# Second-order perturbation theory made rigorous with dressed annihilators: one C–O σ bond and two lone pairs of uracil

Uracil (C₄H₄N₂O₂, SMILES O=c1cc[nH]c(=O)[nH]1, with its heavy atoms numbered from the left). Bond lengths in Å: C6–O7 1.21. We keep 6 electrons in 4 localized RHF/6-31G orbitals, and freeze the other 52. Filled in the mean field: 1 = σ(C6–O7), 2 = sp(O7), 3 = p(O7). Empty: 4 = σ*(C6–O7).

H = Σ h_pq E_pq + ½ Σ (pq|rs) (E_pq E_rs − δ_qr E_ps), where E_pq = a†_p↑ a_q↑ + a†_p↓ a_q↓. It is defined by these rounded integrals, in units of 10 millihartree, with h_pq = h_qp and (pq|rs) = (qp|rs) = (rs|pq). Any others are zero.
h11 = −452, h22 = −412, h33 = −378, h44 = −279, h12 = −35, h14 = 65, h24 = 5
(11|11) = 90, (11|22) = 57, (11|33) = 65, (11|44) = 77, (22|22) = 87, (22|33) = 70, (22|44) = 56, (33|33) = 73, (33|44) = 60, (44|44) = 72
(12|12) = 2, (13|13) = 7, (14|14) = 18, (23|23) = 10, (24|24) = 4, (34|34) = 3
(11|12) = 1, (11|14) = −9, (11|24) = −7, (22|12) = 2, (22|14) = −15, (22|24) = 6, (33|12) = 4, (33|14) = −15, (33|24) = −1, (44|14) = −6, (44|24) = −5
(12|14) = −4, (12|24) = −1, (13|23) = 5, (13|34) = −3, (14|24) = −2, (23|34) = −2

Proved bounds are rounded outwards, and the gaps between them come from the printed numbers. Means, estimates and other approximate numbers below are rounded one at a time, so a list of them can miss its exact total in the last digit, and one that shows as zero may just be small.

The aim is to bound the lowest energy E of 6 electrons from below. The plan, which follows Hastings, is to square operators that annihilate the ground state to first order in the repulsion. Write E12 for E_pq with p = 1 and q = 2, n1 = E11, T12 = E12 + E21, a1 = a_1↑ and |A|² = A†A.

## Normal order about the mean field

The mean-field determinant Φ = |2220⟩ has the energy −1504, which is worked out below. Let i and j run over its filled orbitals and a and b over its empty ones, and count holes and excited electrons by x1 = 2 − n1, x2 = 2 − n2, x3 = 2 − n3 and x4 = n4. Then
H = −1504 + F + V + V† + W,
where V = ½ Σ (ia|jb) E_ai E_bj excites two electrons:
V = 9 E41² − 2 E41E42 + 2 E42² + 1.5 E43²
W is the rest of the repulsion, written with operators X_pq (p ≤ q) that give zero on Φ: the de-excitations E_ia, the T_ij and T_ab, and δn_p, which is n_p less its value in Φ. It is Σ (pq|rs) X_pq† X_rs, with a factor ½ on each term in which neither X is a de-excitation. That leaves a one-electron operator F. It is the Fock operator, measured from Φ,
127 x1 + 83 x2 + 52 x3 + 82 x4 − 29 T12 + T24
less the self-repulsion that W gives to a single hole or excited electron, which is ½ Σ_k (ik|kj) or ½ Σ_c (ac|cb), summed over the orbitals on its own side:
F = 77.5 x1 + 33.5 x2 + 7 x3 + 46 x4 − 25 T12 + T24

## A trial state

H is small enough to diagonalize numerically, so we use the ground state and its energy to choose a short trial state, allowing up to seven configurations and 26 determinants in all. For an upper bound, mix these configurations, where |↑↓22⟩ means a†_1↑ a†_2↓ a†_3↑ a†_3↓ a†_4↑ a†_4↓ acting on the vacuum, and so on:
φ1 = |2220⟩
φ2 = |0222⟩
φ3 = |↑↓22⟩ − |↓↑22⟩
φ4 = |2022⟩
φ5 = |2202⟩
The determinant |2220⟩ has the energy −2·452 − 2·412 − 2·378 + 90 + 87 + 73 + 4·57 + 4·65 + 4·70 − 2·2 − 2·7 − 2·10 = −1504. By the Slater–Condon rules, the lower triangle of ⟨φi|H + 1504|φj⟩ is
φ1: 0
φ2: 18, 308
φ3: 4, −56, 522
φ4: 4, 2, −58, 273
φ5: 3, 7, −10, 10, 179
Take ψ = 100 φ1 − 6 φ2 − 2 φ3 − 2 φ4 − φ5. Then ⟨ψ|H + 1504|ψ⟩ = −12629 and ⟨ψ|ψ⟩ = 10049, so E ≤ −1504 − 12629/10049 ≤ −1505.25.

For comparison, second-order perturbation theory lowers the energy by Σ (ia|jb)(2 (ia|jb) − (ib|ja))/(ε_a + ε_b − ε_i − ε_j). With the diagonal of the Fock matrix as ε, and one term for each set of orbitals, that is 324/418 + 8/374 + 16/330 + 9/268 ≈ 0.88. It is an estimate, and not a bound in either direction.

## Dropping the rest of the repulsion

W gives zero on Φ, so dropping it costs nothing at first order. But it has to be nonnegative, and the factor ½, or the rounding of the integrals, can spoil that. Add a little of some |X|², and pay for that out of F, using |E_ia|² ≤ x_i + x_a, δn_p² ≤ 2 x_p, and T_pq² ≤ 2 x_p + 2 x_q for two filled or two empty orbitals. Where W has some to spare, it can give to F instead, because an integer q has q² ≥ ±q. We tune these amounts numerically for the best bound, together with the weights of the squares in the next section.

Since the δn add up to zero, δn4 can be eliminated, and an exact Cholesky factorization of the coefficients then shows that
W + 0.8 T12² + 3.4|E24|² − 0.8 δn1² − 0.9 δn4² − 2.1(δn1 + δn4)² ≥ 0.
Use (δn1 + δn4)² ≥ −x1 + x4. The terms after W are at most 2.9 x1 + 5 x2 + 0.4 x4, which comes out of F.

## Dressing the annihilators

To first order the ground state is (1 − ½ Σ t_iajb E_ai E_bj) Φ, for some amplitudes t. To that order it is annihilated by a_a + θ_a and by a_i† + θ_i, where
θ_a = Σ t_iajb a_i E_bj (summed over i, j, b) and θ_i = −Σ t_iajb a_a† E_bj (summed over a, j, b).
Square each of these with a weight w_p, and add its partner w_p |θ_p†|², and the same for spin down. The squares contain w_p x_p, which comes out of F. Their cross terms add up to exactly V + V† if
t_iajb = (ia|jb)/(w_i + w_a + w_j + w_b).
What remains is the anticommutator w_p (θ†θ + θθ†), in which the partner has cancelled the terms with six fermion operators. To bound it, expand θ = Σ c_m m, where each m is a different product of three operators that create holes or excited electrons. Each m†m + mm† is at most 1. If m and m′ have no factor in common, m† anticommutes with m′. If they share one or two factors, their cross terms are at most ½ |c c′| or |c c′| times the number of holes and excited electrons in the spin orbitals that they don't share.

The constants add up to the second-order formula with w_a in place of ε_a and −w_i in place of ε_i, so the weights should be as large as F allows. Its coefficients of x, after paying for W, are (74.6, 28.5, 7, 45.6). There are as many holes as excited electrons, so a chemical potential can move any amount from one side to the other. Only the sums w_i + w_a matter, and the tightest limit is about w3 + w4 ≤ 52.6. It can be worth exceeding a limit, but then the leftover one-electron operator goes negative, and that is paid for below. To avoid that, some must also be kept back for the cross terms, and a term b T_pq between two filled or two empty orbitals needs the amounts kept back from them to have a product of about b² or more. We alternate between tuning and adjusting what is kept back for the cross terms, and stop after three adjustments. Tuning the weights numerically, together with the changes to W, gives
w1 = 85, w2 = 14, w3 = 38, w4 = 14
The second-order formula then gives 324/198 + 8/127 + 16/56 + 9/104 ≈ 2.07.
With Σ for the sum over the two spins, and rounding up,
θ1 = −(18/198) a4†E41 + (2/127) a4†E42
85 Σ (θ1†θ1 + θ1θ1†) ≤ 1.45 + 0.13 x1 + 0.13 x2
θ2 = (2/127) a4†E41 − (4/56) a4†E42
14 Σ (θ2†θ2 + θ2θ2†) ≤ 0.15 + 0.02 x1 + 0.02 x2
θ3 = −(3/104) a4†E43
38 Σ (θ3†θ3 + θ3θ3†) ≤ 0.07
θ4 = (18/198) a1E41 − (2/127) a1E42 − (2/127) a2E41 + (4/56) a2E42 + (3/104) a3E43
14 Σ (θ4†θ4 + θ4θ4†) ≤ 0.42 + 0.21 x1 + 0.21 x2 + 0.08 x3

Subtracting all this leaves the one-electron operator
−10.76 x1 + 14.14 x2 − 31.08 x3 + 31.6 x4 − 25 T12 + T24
It is zero in Φ. Filling the lowest eigenvectors of its matrix, with their eigenvalues bounded in exact arithmetic, shows that it is never below −0.13. Hence
E ≥ −1504 − 1.45 − 0.15 − 0.07 − 0.42 − 0.13 = −1506.22

The lower bound is at most 0.97 below the upper bound. Evaluating each nonnegative part in ψ shows where that slack lies.

| part | slack |
| --- | --- |
| the squares of the dressed operators | 0.38 |
| their partners | 0.01 |
| the bounds on the anticommutators | 0.02 |
| the dropped W, and the bounds on the terms added to it | 0.34 |
| the leftover one-electron operator | 0.21 |
| rounding of the total and of the rows above | 0.01 |

We also tried keeping parts of |E14|² and |E24|² back from W and dressing them too, but that raised the bound by only about 0.02, so we stay with the simpler proof. For such a try we roughly estimate each de-excitation's gain, and take up to four, in the order of their orbitals, from those whose estimates are over 8% of the largest.

## Result

So −1506.22 ≤ E ≤ −1505.25 is proved for this Hamiltonian. The window is 0.97 wide (about 9.7 millihartree), against the 1.25 by which the upper bound lies below the mean-field determinant. Diagonalizing in floating point gives E ≈ −1505.29, which isn't part of the proof.

# The same method for 6 electrons in 4 orbitals of the guanidinium ion with the three bonds at N4 each 24° out of plane

The guanidinium ion (CH₆N₃⁺, SMILES NC(N)=[NH2+], with its heavy atoms numbered from the left), with the three bonds at N4 each 24° out of plane. Bond lengths in Å: C–N3 1.33; N4–H9 1.01. We keep 6 electrons in 4 localized RHF/6-31G orbitals, and freeze the other 26. Filled in the mean field: 1 = σ(N4–H9), 2 = sp(N4), 3 = π(C–N3). Empty: 4 = σ*(N4–H9).

H = Σ h_pq E_pq + ½ Σ (pq|rs) (E_pq E_rs − δ_qr E_ps), where E_pq = a†_p↑ a_q↑ + a†_p↓ a_q↓. It is defined by these rounded integrals, in units of 5 millihartree, with h_pq = h_qp and (pq|rs) = (qp|rs) = (rs|pq). Any others are zero.
h11 = −645, h22 = −581, h33 = −435, h44 = −430, h12 = −24, h13 = −1, h14 = −67, h23 = −6, h24 = −9, h34 = 1
(11|11) = 151, (11|22) = 104, (11|33) = 41, (11|44) = 135, (22|22) = 138, (22|33) = 47, (22|44) = 96, (33|33) = 118, (33|44) = 39, (44|44) = 133
(12|12) = 7, (14|14) = 34, (23|23) = 1, (24|24) = 5
(11|12) = 6, (11|13) = 3, (11|14) = 9, (11|23) = −1, (11|24) = 7, (11|34) = −2, (22|12) = 6, (22|14) = 27, (22|23) = −2, (22|24) = 2, (22|34) = −1, (33|12) = −2, (33|13) = −1, (33|14) = 5, (33|23) = −1, (33|24) = −2, (33|34) = 2, (44|12) = 4, (44|13) = 2, (44|14) = −1, (44|23) = −1, (44|24) = 5, (44|34) = −2
(12|14) = 3, (12|23) = −1, (12|24) = 5, (13|14) = −1, (14|23) = −1, (14|34) = 1

The aim is to bound the lowest energy E of 6 electrons from below.

## Normal order about the mean field

The mean-field determinant Φ = |2220⟩ has the energy −2163, which is worked out below. Let i and j run over its filled orbitals and a and b over its empty ones, and count holes and excited electrons by x1 = 2 − n1, x2 = 2 − n2, x3 = 2 − n3 and x4 = n4. Then
H = −2163 + F + V + V† + W,
where V = ½ Σ (ia|jb) E_ai E_bj excites two electrons:
V = 17 E41² + E41E43 + 2.5 E42²
W is the rest of the repulsion, written with operators X_pq (p ≤ q) that give zero on Φ: the de-excitations E_ia, the T_ij and T_ab, and δn_p, which is n_p less its value in Φ. That leaves a one-electron operator F. It is the Fock operator, measured from Φ,
211 x1 + 149 x2 + 142 x3 + 71 x4 − 16 T12 + 2 T13 + T14 − 11 T23 − 2 T34
less the self-repulsion that W gives to a single hole or excited electron, which is ½ Σ_k (ik|kj) or ½ Σ_c (ac|cb), summed over the orbitals on its own side:
F = 132 x1 + 76 x2 + 82.5 x3 + 4.5 x4 − 10 T12 + 2.5 T13 + T14 − 12.5 T23 − 2 T34

## A trial state

H is small enough to diagonalize numerically, so we use the ground state and its energy to choose a short trial state, allowing up to seven configurations and 26 determinants in all. For an upper bound, mix these configurations, where |2220⟩ means a†_1↑ a†_1↓ a†_2↑ a†_2↓ a†_3↑ a†_3↓ acting on the vacuum, and so on:
φ1 = |2220⟩
φ2 = |0222⟩
φ3 = |2022⟩
The determinant |2220⟩ has the energy −2·645 − 2·581 − 2·435 + 151 + 138 + 118 + 4·104 + 4·41 + 4·47 − 2·7 − 2·1 = −2163. By the Slater–Condon rules, the lower triangle of ⟨φi|H + 2163|φj⟩ is
φ1: 0
φ2: 34, 376
φ3: 5, 7, 337
Take ψ = 100 φ1 − 9 φ2 − φ3. Then ⟨ψ|H + 2163|ψ⟩ = −31281 and ⟨ψ|ψ⟩ = 10082, so E ≤ −2163 − 31281/10082 ≤ −2166.10.

For comparison, second-order perturbation theory lowers the energy by Σ (ia|jb)(2 (ia|jb) − (ib|ja))/(ε_a + ε_b − ε_i − ε_j). With the diagonal of the Fock matrix as ε, and one term for each set of orbitals, that is 1156/564 + 2/495 + 25/440 ≈ 2.11.

## Dropping the rest of the repulsion

W gives zero on Φ, so dropping it costs nothing at first order. But it has to be nonnegative, and the factor ½, or the rounding of the integrals, can spoil that. Here T12² has the coefficient 3.5, |E24|² has 5 and each of their cross terms 5, whose square is more than the product. Add a little of some |X|², and pay for that out of F, using |E_ia|² ≤ x_i + x_a, δn_p² ≤ 2 x_p, and T_pq² ≤ 2 x_p + 2 x_q for two filled or two empty orbitals. Where W has some to spare, it can give to F instead, because an integer q has q² ≥ ±q.

Since the δn add up to zero, δn4 can be eliminated, and an exact Cholesky factorization of the coefficients then shows that
W + 0.6 δn4² + 0.7 T12² + T13² + 3.6|E24|² + 1.1|E34|² − 2.9(δn1 + δn4)² ≥ 0.
Use (δn1 + δn4)² ≥ −x1 + x4. The terms after W are at most 6.3 x1 + 5 x2 + 3.1 x3 + 3 x4, which comes out of F.

## Dressing the annihilators

The constants add up to the second-order formula with w_a in place of ε_a and −w_i in place of ε_i, so the weights should be as large as F allows. Its coefficients of x, after paying for W, are (125.7, 71, 79.4, 1.5). Only the sums w_i + w_a matter, and the tightest limit is about w2 + w4 ≤ 72.5. It can be worth exceeding a limit, but then the leftover one-electron operator goes negative, and that is paid for below. Tuning the weights numerically, together with the changes to W, gives
w1 = 104, w2 = 36, w3 = 12, w4 = 12
The second-order formula then gives 1156/232 + 2/140 + 25/96 ≈ 5.26.
With Σ for the sum over the two spins, and rounding up,
θ1 = −(34/232) a4†E41 − (1/140) a4†E43
104 Σ (θ1†θ1 + θ1θ1†) ≤ 4.48 + 0.11 x1 + 0.11 x3
θ2 = −(5/96) a4†E42
36 Σ (θ2†θ2 + θ2θ2†) ≤ 0.2
θ3 = −(1/140) a4†E41
12 Σ (θ3†θ3 + θ3θ3†) ≤ 0.01
θ4 = (34/232) a1E41 + (1/140) a1E43 + (5/96) a2E42 + (1/140) a3E41
12 Σ (θ4†θ4 + θ4θ4†) ≤ 0.59 + 0.13 x1 + 0.11 x2 + 0.04 x3

Subtracting all this leaves the one-electron operator
21.46 x1 + 34.89 x2 + 67.25 x3 − 10.5 x4 − 10 T12 + 2.5 T13 + T14 − 12.5 T23 − 2 T34
It is zero in Φ. Filling the lowest eigenvectors of its matrix, with their eigenvalues bounded in exact arithmetic, shows that it is never below −0.33. Hence
E ≥ −2163 − 4.48 − 0.2 − 0.01 − 0.59 − 0.33 = −2168.61

The lower bound is at most 2.51 below the upper bound.

| part | slack |
| --- | --- |
| the squares of the dressed operators | 0.92 |
| their partners | 0.04 |
| the bounds on the anticommutators | 0.03 |
| the dropped W, and the bounds on the terms added to it | 1.01 |
| the leftover one-electron operator | 0.51 |

We also tried keeping part of |E14|² back from W and dressing it too, but that didn't raise the bound, so we stay with the simpler proof.

## Result

So −2168.61 ≤ E ≤ −2166.10 is proved for this Hamiltonian. The window is 2.51 wide (about 13 millihartree), against the 3.1 by which the upper bound lies below the mean-field determinant. Diagonalizing in floating point gives E ≈ −2166.21, which isn't part of the proof.

# The same method for 6 electrons in 5 orbitals of the anion C[CH-]NC with its C2–N–C4–H10 dihedral at 30°

The anion C₃H₈N⁻ (SMILES C[CH-]NC, with its heavy atoms numbered from the left), turned about its N–C4 bond so that the dihedral C2–N–C4–H10 is 30° (from 55°). Bond lengths in Å: N–C4 1.46; N–H9 1.02. We keep 6 electrons in 5 localized RHF/6-31G orbitals, and freeze the other 28. Filled in the mean field: 1 = σ(N–C4), 2 = σ(N–H9), 3 = sp(N). Empty: 4 = σ*(N–C4), 5 = σ*(N–H9). Only the repulsion integrals that round to at least 10 millihartree in size are kept, and the mean field of the others is included in h.

H = Σ h_pq E_pq + ½ Σ (pq|rs) (E_pq E_rs − δ_qr E_ps), where E_pq = a†_p↑ a_q↑ + a†_p↓ a_q↓. It is defined by these rounded integrals, in millihartree, with h_pq = h_qp and (pq|rs) = (qp|rs) = (rs|pq). Any others are zero.
h11 = −3185, h22 = −3200, h33 = −2917, h44 = −2233, h55 = −2212, h12 = −209, h13 = −140, h14 = −520, h15 = −24, h23 = −137, h24 = −53, h25 = −506, h34 = −11, h35 = −13, h45 = 15
(11|11) = 719, (11|22) = 462, (11|33) = 510, (11|44) = 660, (11|55) = 449, (22|22) = 741, (22|33) = 521, (22|44) = 464, (22|55) = 674, (33|33) = 709, (33|44) = 515, (33|55) = 510, (44|44) = 656, (44|55) = 456, (55|55) = 665
(12|12) = 22, (13|13) = 35, (14|14) = 170, (15|15) = 20, (23|23) = 38, (24|24) = 23, (25|25) = 175, (34|34) = 30, (35|35) = 30, (45|45) = 23
(11|12) = 27, (11|13) = 13, (11|14) = 40, (11|24) = 33, (11|25) = 114, (11|34) = 29, (11|35) = −17, (22|12) = 26, (22|14) = 121, (22|15) = 30, (22|23) = 16, (22|25) = 40, (22|34) = −18, (22|35) = 29, (33|13) = 36, (33|14) = 141, (33|15) = −11, (33|23) = 37, (33|25) = 141, (33|45) = −25, (44|12) = 19, (44|14) = 43, (44|24) = 24, (44|25) = 125, (44|34) = 21, (44|35) = −11, (55|12) = 15, (55|14) = 124, (55|15) = 21, (55|25) = 23, (55|34) = −11, (55|35) = 22
(12|14) = 12, (12|15) = 17, (12|24) = 19, (12|25) = 13, (12|45) = 17, (13|14) = 12, (13|34) = 26, (14|25) = 61, (15|24) = 15, (15|45) = 19, (23|25) = 13, (23|35) = 26, (24|45) = 19, (25|45) = −10

The aim is to bound the lowest energy E of 6 electrons from below.

## Normal order about the mean field

The mean-field determinant Φ = |22200⟩ has the energy −10653, which is worked out below. Let i and j run over its filled orbitals and a and b over its empty ones, and count holes and excited electrons by x1 = 2 − n1, x2 = 2 − n2, x3 = 2 − n3, x4 = n4 and x5 = n5. Then
H = −10653 + F + V + V† + W,
where V = ½ Σ (ia|jb) E_ai E_bj excites two electrons:
V = 85 E41² + 61 E41E52 + 10 E51² + 15 E51E42 + 11.5 E42² + 87.5 E52² + 15 E43² + 15 E53²
W is the rest of the repulsion, written with operators X_pq (p ≤ q) that give zero on Φ: the de-excitations E_ia, the T_ij and T_ab, and δn_p, which is n_p less its value in Φ. That leaves a one-electron operator F. It is the Fock operator, measured from Φ,
579 x1 + 553 x2 + 219 x3 + 822 x4 + 829 x5 − 156 T12 − 91 T13 − T14 + T15 − 84 T23 + T24 + T25 − T34 − 2 T35 − 35 T45
less the self-repulsion that W gives to a single hole or excited electron, which is ½ Σ_k (ik|kj) or ½ Σ_c (ac|cb), summed over the orbitals on its own side:
F = 191 x1 + 152.5 x2 − 172 x3 + 482.5 x4 + 485 x5 − 129.5 T12 − 66.5 T13 − T14 + T15 − 57.5 T23 + T24 + T25 − T34 − 2 T35 − 35 T45

## A trial state

H is small enough to diagonalize numerically, so we use the ground state and its energy to choose a short trial state, allowing up to seven configurations and 26 determinants in all. For an upper bound, mix these configurations, where |↑↓2↑↓⟩ means a†_1↑ a†_2↓ a†_3↑ a†_3↓ a†_4↑ a†_5↓ acting on the vacuum, and so on:
φ1 = |22200⟩
φ2 = |20202⟩
φ3 = |02220⟩
φ4 = |↑↑2↓↓⟩ + |↑↓2↑↓⟩ − 2|↑↓2↓↑⟩ − 2|↓↑2↑↓⟩ + |↓↑2↓↑⟩ + |↓↓2↑↑⟩
φ5 = |22020⟩
φ6 = |22002⟩
φ7 = |00222⟩
The determinant |22200⟩ has the energy −2·3185 − 2·3200 − 2·2917 + 719 + 741 + 709 + 4·462 + 4·510 + 4·521 − 2·22 − 2·35 − 2·38 = −10653. By the Slater–Condon rules, the lower triangle of ⟨φi|H + 10653|φj⟩ is
φ1: 0
φ2: 175, 1824
φ3: 170, 0, 1877
φ4: −366, −264, −264, 23928
φ5: 30, 0, 35, 0, 1447
φ6: 30, 38, 0, 0, 23, 1490
φ7: 0, 170, 175, −366, 0, 0, 3717
Take ψ = 200 φ1 − 19 φ2 − 18 φ3 + 3 φ4 − 4 φ5 − 3 φ6 + 2 φ7. Then ⟨ψ|H + 10653|ψ⟩ = −1505186 and ⟨ψ|ψ⟩ = 40822, so E ≤ −10653 − 1505186/40822 ≤ −10689.8.

For comparison, second-order perturbation theory lowers the energy by Σ (ia|jb)(2 (ia|jb) − (ib|ja))/(ε_a + ε_b − ε_i − ε_j). With the diagonal of the Fock matrix as ε, and one term for each set of orbitals, that is 28900/2802 + 12124/2783 + 400/2816 + 529/2750 + 30625/2764 + 900/2082 + 900/2096 ≈ 26.9.

## Dropping the rest of the repulsion

W gives zero on Φ, so dropping it costs nothing at first order. But it has to be nonnegative, and the factor ½, or the rounding of the integrals, can spoil that. Here |E15|² has the coefficient 20, T45² has 11.5 and each of their cross terms 19, whose square is more than the product. Add a little of some |X|², and pay for that out of F, using |E_ia|² ≤ x_i + x_a, δn_p² ≤ 2 x_p, and T_pq² ≤ 2 x_p + 2 x_q for two filled or two empty orbitals. Where W has some to spare, it can give to F instead, because an integer q has q² ≥ ±q.

Since the δn add up to zero, δn5 can be eliminated, and an exact Cholesky factorization of the coefficients then shows that
W + 5 δn4² + 5 δn5² + 5 T12² + 6 T13² + 38|E15|² + 5 T23² + 27|E24|² + 20|E25|² + 29|E34|² + 34|E35|² + 4 T45² − 16 δn1² − 13 δn2² − 17 δn3² ≥ 0.
The terms after W are at most 44 x1 + 54 x2 + 68 x3 + 74 x4 + 110 x5, which comes out of F.

## Dressing the annihilators

The constants add up to the second-order formula with w_a in place of ε_a and −w_i in place of ε_i, so the weights should be as large as F allows. Its coefficients of x, after paying for W, are (147, 98.5, −240, 408.5, 375). Only the sums w_i + w_a matter, and the tightest limit is about w3 + w5 ≤ 135. It can be worth exceeding a limit, but then the leftover one-electron operator goes negative, and that is paid for below. Tuning the weights numerically, together with the changes to W, gives
w1 = 271, w2 = 253, w3 = 18, w4 = 35, w5 = 18
The second-order formula then gives 28900/612 + 12124/577 + 400/578 + 529/576 + 30625/542 + 900/106 + 900/72 ≈ 147.3.
With Σ for the sum over the two spins, and rounding up,
θ1 = −(170/612) a4†E41 − (61/577) a4†E52 − (20/578) a5†E51 − (15/577) a5†E42
271 Σ (θ1†θ1 + θ1θ1†) ≤ 52.4 + 9 x1 + 11.8 x2 + 12.9 x4 + 14.6 x5
θ2 = −(15/577) a4†E51 − (23/576) a4†E42 − (61/577) a5†E41 − (175/542) a5†E52
253 Σ (θ2†θ2 + θ2θ2†) ≤ 62.8 + 12.4 x1 + 9.8 x2 + 15.8 x4 + 14.2 x5
θ3 = −(30/106) a4†E43 − (30/72) a5†E53
18 Σ (θ3†θ3 + θ3θ3†) ≤ 9.2 + 2.2 x4 + 2.2 x5
θ4 = (170/612) a1E41 + (61/577) a1E52 + (15/577) a2E51 + (23/576) a2E42 + (30/106) a3E43
35 Σ (θ4†θ4 + θ4θ4†) ≤ 12.4 + 4.5 x1 + 2.4 x2 + 3.2 x3 + 1.2 x4 + 1.6 x5
θ5 = (20/578) a1E51 + (15/577) a1E42 + (61/577) a2E41 + (175/542) a2E52 + (30/72) a3E53
18 Σ (θ5†θ5 + θ5θ5†) ≤ 10.8 + 1.4 x1 + 3.4 x2 + 2.7 x3 + 0.9 x4 + 0.7 x5

Subtracting all this leaves the one-electron operator
−151.3 x1 − 181.9 x2 − 263.9 x3 + 340.5 x4 + 323.7 x5 − 129.5 T12 − 66.5 T13 − T14 + T15 − 57.5 T23 + T24 + T25 − T34 − 2 T35 − 35 T45
It is zero in Φ. Filling the lowest eigenvectors of its matrix, with their eigenvalues bounded in exact arithmetic, shows that it is never below −3.4. Hence
E ≥ −10653 − 52.4 − 62.8 − 9.2 − 12.4 − 10.8 − 3.4 = −10804

The lower bound is at most 114.2 below the upper bound.

| part | slack |
| --- | --- |
| the squares of the dressed operators | 81.0 |
| their partners | 1.3 |
| the bounds on the anticommutators | 3.0 |
| the dropped W, and the bounds on the terms added to it | 18.9 |
| the leftover one-electron operator | 9.9 |
| rounding of the total and of the rows above | 0.1 |

We also tried keeping parts of |E14|², |E25|², |E34|² and |E35|² back from W and dressing them too, but tuning showed that little or nothing is worth keeping, so we stay with the simpler proof.

## Result

So −10804.0 ≤ E ≤ −10689.8 is proved for this Hamiltonian. The window is 114.2 millihartree wide, against the 36.8 by which the upper bound lies below the mean-field determinant. Diagonalizing in floating point gives E ≈ −10691.1, which isn't part of the proof.